A particle in a polyiamond of 37 triangles

·· ▼A ▲B ▼C ▲D ▼E ▲F ·· ··
▼G ▲H ▼I ▲J ▼K ▲L ▼M ▲N ··
▲O ▼P ▲Q ▼R ▲S ▼T ▲U ▼V ▲W
▼X ▲Y ▼Z ▲a ▼b ▲c ▼d ▲e ▼f
·· ▼g ·· ▼h ·· ▼i ▲j ▼k ··

These equilateral triangles of side 1 are joined along their common edges. Bound the lowest eigenvalue λ₁ of the continuum −∇² with hard walls. Is the uncorrected Crouzeix–Raviart level a lower bound?

Bounds are rounded outwards (lower ones down, upper ones up), and the tabulated levels μ are rounded down. Gaps and percentages come from the printed numbers.

The area is 37√3/4, so Faber–Krahn gives λ₁ ≥ 1.134. Along the three lattice directions, chord lengths ℓ are at most (5, 5, 5) in R; (5, 5, 4) in J, K, Q, S, T, Z and b; (5, 4, 4) in I, L, P and a. Each chord costs at least π²/ℓ², |∇ψ|² is 2/3 of the three squared derivatives' sum, and no triangle, listed or not, has a smaller Σ1/ℓ² than the first, so λ₁ ≥ (2π²/3)(1/25 + 1/25 + 1/25) ≥ 0.7895.

Crouzeix–Raviart functions are linear on each triangle and match only at edge midpoints. Their lowest level μ obeys μu = 16u − 4s, where s sums u over the other edges of an edge's two triangles. By Collatz–Wielandt, the largest s/u for any positive u on the 46 inner edges bounds μ from below:

edge | u | s | s/u ≤
AB | 20 | 26 + 45 = 71 | 3.550
BC | 26 | 20 + 45 + 30 = 95 | 3.654
BI | 45 | 20 + 26 + 51 + 70 = 167 | 3.712
CD | 30 | 26 + 28 + 56 = 110 | 3.667
DE | 28 | 30 + 56 + 16 = 102 | 3.643
DK | 56 | 30 + 28 + 77 + 73 = 208 | 3.715
EF | 16 | 28 + 28 = 56 | 3.500
FM | 28 | 16 + 57 + 31 = 104 | 3.715
GH | 27 | 51 + 47 = 98 | 3.630
HI | 51 | 45 + 27 + 47 + 70 = 189 | 3.706
HP | 47 | 27 + 51 + 34 + 62 = 174 | 3.703
IJ | 70 | 45 + 51 + 77 + 87 = 260 | 3.715
JK | 77 | 56 + 70 + 87 + 73 = 286 | 3.715
JR | 87 | 70 + 77 + 83 + 93 = 323 | 3.713
KL | 73 | 56 + 77 + 57 + 80 = 270 | 3.699
LM | 57 | 28 + 73 + 80 + 31 = 212 | 3.720
LT | 80 | 73 + 57 + 90 + 77 = 297 | 3.713
MN | 31 | 28 + 57 + 30 = 115 | 3.710
NV | 30 | 31 + 53 + 26 = 110 | 3.667
OP | 34 | 47 + 15 + 62 = 124 | 3.648
OX | 15 | 34 + 21 = 55 | 3.667
PQ | 62 | 47 + 34 + 83 + 66 = 230 | 3.710
QR | 83 | 87 + 62 + 66 + 93 = 308 | 3.711
QZ | 66 | 62 + 83 + 44 + 56 = 245 | 3.713
RS | 93 | 87 + 83 + 90 + 84 = 344 | 3.699
ST | 90 | 80 + 93 + 84 + 77 = 334 | 3.712
Sb | 84 | 93 + 90 + 64 + 65 = 312 | 3.715
TU | 77 | 80 + 90 + 53 + 62 = 285 | 3.702
UV | 53 | 30 + 77 + 62 + 26 = 195 | 3.680
Ud | 62 | 77 + 53 + 56 + 43 = 229 | 3.694
VW | 26 | 30 + 53 + 13 = 96 | 3.693
Wf | 13 | 26 + 21 = 47 | 3.616
XY | 21 | 15 + 44 + 18 = 77 | 3.667
YZ | 44 | 66 + 21 + 18 + 56 = 161 | 3.660
Yg | 18 | 21 + 44 = 65 | 3.612
Za | 56 | 66 + 44 + 64 + 33 = 207 | 3.697
ab | 64 | 84 + 56 + 33 + 65 = 238 | 3.719
ah | 33 | 56 + 64 = 120 | 3.637
bc | 65 | 84 + 64 + 56 + 37 = 241 | 3.708
cd | 56 | 62 + 65 + 37 + 43 = 207 | 3.697
ci | 37 | 65 + 56 + 13 = 134 | 3.622
de | 43 | 62 + 56 + 21 + 20 = 159 | 3.698
ef | 21 | 13 + 43 + 20 = 76 | 3.620
ek | 20 | 43 + 21 + 9 = 73 | 3.650
ij | 13 | 37 + 9 = 46 | 3.539
jk | 9 | 20 + 13 = 33 | 3.667

So μ ≥ 16 − 4×212/57 = 64/57, from LM. Liu's bound 1/λ₁ ≤ 1/μ + (0.1893h)² allows for what such functions miss on triangles of side h. With h = 1 it gives λ₁ ≥ 1.079. From above, take a continuous piecewise linear ψ with these values on the lattice with h = 1/2, where dots lie on the wall:

     ·   ·   ·   ·   ·   ·   ·
       ·   2   5   6   6   4   ·
 ·   ·   ·   7  11  12  10   6   ·
   ·   3   8  13  16  16  13   7   ·
     ·   7  13  17  19  18  13   7   ·
   ·   5  11  16  18  19  16  11   5   ·
 ·   3   7  11  14  16  15  13   8   3   ·
   ·   3   6   8   9  10  11   8   4   ·
     ·   2   ·   3   ·   5   6   4   ·
       ·   ·   ·   ·   ·   2   2   ·
         ·       ·       ·   ·   ·

With Σψ² = 6125 and Σψψ′ = 16777 over neighbouring pairs, λ₁ ≤ 32(18375 − 16777)/(18375 + 16777) ≤ 1.455. On finer meshes, the same two methods give:

h | edges | μ | lower | upper | gap/upper | time
1/2 | 203 | 1.294 | 1.279 | 1.445 | 11% | 20 ms
1/4 | 850 | 1.3325 | 1.3285 | 1.3898 | 4.4% | 30 ms
1/8 | 3476 | 1.34786 | 1.3468 | 1.3708 | 1.8% | 0.1 s
1/16 | 14056 | 1.35414 | 1.35388 | 1.36356 | 0.71% | 1.5 s (also bounding λ₂ to λ₅)

Given λ₂ ≥ 2.96 from the last mesh, Lehmann–Goerisch with 2541 quartic functions narrows this to 1.358678 ≤ λ₁ ≤ 1.358719.

At h = 1, μ ≈ 1.196. With λ₁ ≈ 1.35870, and from h = 1 to 1/16, μ/λ₁ − 1 is −12%, −4.8%, −1.9%, −0.80% and −0.34%. So μ isn't seen to exceed λ₁ on these meshes, though only Liu's term guarantees a bound. That term accounts for 19% of the slack at h = 1/2 and 5.4% at 1/16.